A local average in the repulsive lattice gas on the dice lattice

The infinite dice lattice has sites A, B and C in each cell (x,y). The bonds are A–B, A–B(−1,0), A–B(0,−1), B–C, B–C(−1,0), B–C(0,−1) and their translates, where a bare letter means cell 0. Each site holds n = 0 or 1 particles. The Boltzmann weight has a factor (2/5)^(nᵢnⱼ) for each bond. Bound ⟨nᵢ⟩ on site B, averaged over the lattice's symmetries, in any periodic Gibbs state.

Bounds are rounded outwards (lower ones down, upper ones up), and the gaps between them come from the printed numbers.

Averaging over lattice symmetries keeps a state Gibbs. In a Gibbs state any finite set of free sites has Boltzmann probabilities given its boundary (the Dobrushin–Lanford–Ruelle equations), but the boundary's distribution is unknown. So any quantity's average lies between its least and greatest conditional mean, and terms that average to zero by symmetry may be added to it first. The tables give these conditional means, with one boundary state for each distinct row of means, and in each ⟨X⟩ is the wanted average.

Let site 0 = B be free, with the boundary 1 = A, 2 = A(1,0), 3 = A(0,1), 4 = C, 5 = C(−1,0), 6 = C(0,−1). Take X = n₀.
boundary | odds 0:1 | X
000000 | 1:1 | 1/2
000001 | 5:2 | 2/7
000011 | 25:4 | 4/29
000111 | 125:8 | 8/133
001111 | 625:16 | 16/641
011111 | 3125:32 | 32/3157
111111 | 15625:64 | 64/15689
X is least at 111111, so ⟨X⟩ ≥ 64/15689. X is greatest at 000000, so ⟨X⟩ ≤ 1/2.

Let sites 0 = B(−1,0) and 1 = A be free, with the boundary 2 = A(−1,0), 3 = A(−1,1), 4 = C(−1,0), 5 = C(−2,0), 6 = C(−1,−1), 7 = B, 8 = B(0,−1). Take X = n₀, Y = n₁, V = (n₂ + n₃ + n₄ + n₅ + n₆)/5 and W = (n₇ + n₈)/2. By symmetry ⟨Y⟩ = ⟨V⟩ and ⟨X⟩ = ⟨W⟩.
boundary | odds 00:01:10:11 | X | Y | V | W | X − (4/11)(Y − V) + (1/7)(X − W) | X − (16/27)(Y − V) + (15/44)(X − W)
0000000 | 5:5:5:2 | 7/17 | 7/17 | 0 | 0 | 0.321 | 0.30813
0000001 | 25:10:25:4 | 29/64 | 7/32 | 0 | 1/2 | 0.367 | 0.308
0000011 | 125:20:125:8 | 133/278 | 14/139 | 0 | 1 | 0.367 | 0.241
0000100 | 25:25:10:4 | 7/32 | 29/64 | 1/5 | 0 | 0.158 | 0.143
0000101 | 125:50:50:8 | 58/233 | 58/233 | 1/5 | 1/2 | 0.195 | 0.134
0000111 | 625:100:250:16 | 266/991 | 116/991 | 1/5 | 1 | 0.194 | 0.068
0001100 | 125:125:20:8 | 14/139 | 133/278 | 2/5 | 0 | 662/7645 | 0.089
0001101 | 625:250:100:16 | 116/991 | 266/991 | 2/5 | 1/2 | 0.110 | 0.064
0001111 | 3125:500:500:32 | 0.128 | 0.128 | 2/5 | 1 | 0.102 | −0.008
0011100 | 625:625:40:16 | 28/653 | 0.491 | 3/5 | 0 | 0.089 | 0.122
0011101 | 3125:1250:200:32 | 0.0504 | 0.2783 | 3/5 | 1/2 | 0.103 | 0.088
0011111 | 15625:2500:1000:64 | 0.0554 | 0.1336 | 3/5 | 1 | 0.090 | 0.010
0111100 | 3125:3125:80:32 | 56/3181 | 0.496 | 4/5 | 0 | 0.131 | 0.204
0111101 | 15625:6250:400:64 | 0.0208 | 0.2826 | 4/5 | 1/2 | 0.140 | 0.164
0111111 | 78125:12500:2000:128 | 0.023 | 0.136 | 4/5 | 1 | 0.125 | 0.083
1111100 | 15625:15625:160:64 | 0.007 | 0.498 | 1 | 0 | 0.191 | 0.307
1111101 | 78125:31250:800:128 | 0.008 | 0.284 | 1 | 1/2 | 0.198 | 0.265
1111111 | 390625:62500:4000:256 | 0.0093 | 0.1372 | 1 | 1 | 0.182 | 0.183
X − (4/11)(Y − V) + (1/7)(X − W) is least at 0001100, so ⟨X⟩ ≥ 662/7645. X − (16/27)(Y − V) + (15/44)(X − W) is greatest at 0000000, so ⟨X⟩ ≤ 0.3082.

Using every such identity gives a linear program for the boundary states' probabilities. Each row below adds one set of free sites, which replaces any that it contains. Gaps are relative to |⟨nᵢ⟩|, which is 0.137 at the last row's midpoint.
region added | unknowns | ⟨nᵢ⟩ ≥ | ⟨nᵢ⟩ ≤ | gap | time
each single site | 17 | 0.108 | 0.270 | 118% | 0.02 s
B(−1,0), A | 72 | 0.125 | 0.150 | 18% | 0.04 s
C(−1,−1), B(−1,0), A | 72 | 0.129 | 0.146 | 12% | 0.04 s
C(−2,0), B(−1,0), A | 148 | 0.134 | 0.146 | 8.8% | 0.1 s
B(0,−1), C(0,−1), A(1,−1), A | 148 | 0.134 | 0.146 | 8.8% | 0.1 s
C(−1,−1), B(0,−1), C(0,−1), A(1,−1), A | 72 | 0.134 | 0.146 | 8.8% | 0.07 s
C(0,−1), C(−1,0), A, B, A(1,0), A(0,1) | 72 | 0.134 | 0.146 | 8.8% | 0.1 s
C(0,−1), C(−1,0), A, B, C, A(1,0), A(0,1) | 13 | 0.134 | 0.146 | 8.8% | 0.01 s
C(0,−1), B(−1,0), C(−1,0), A, B, C, A(1,0), A(0,1) | 272 | 0.1356 | 0.1374 | 1.3% | 2 s
B(0,−1), C(0,−1), A(1,−1), C(−1,0), A, B, C, A(1,0), A(0,1) | 512 | 0.13616 | 0.13712 | 0.70% | 16 s

In row 8, the range is [0.105, 0.374] from one region and its own symmetries alone, [0.134, 0.146] with identities between single sites and the same with those between pairs. The largest shifts, in total variation, that each neighbour alone can cause in a site's distribution sum to as much as 6×3/14 ≈ 1.29, so Dobrushin's criterion does not apply. With the weight (2/5)^(nᵢnⱼ) changed to w^(nᵢnⱼ), row 8 gives [0.051, 0.078] at w = 1/6, [0.075, 0.097] at w = 1/4, [0.237, 0.240] at w = 3/5 and [0.326, 0.328] at w = 3/4.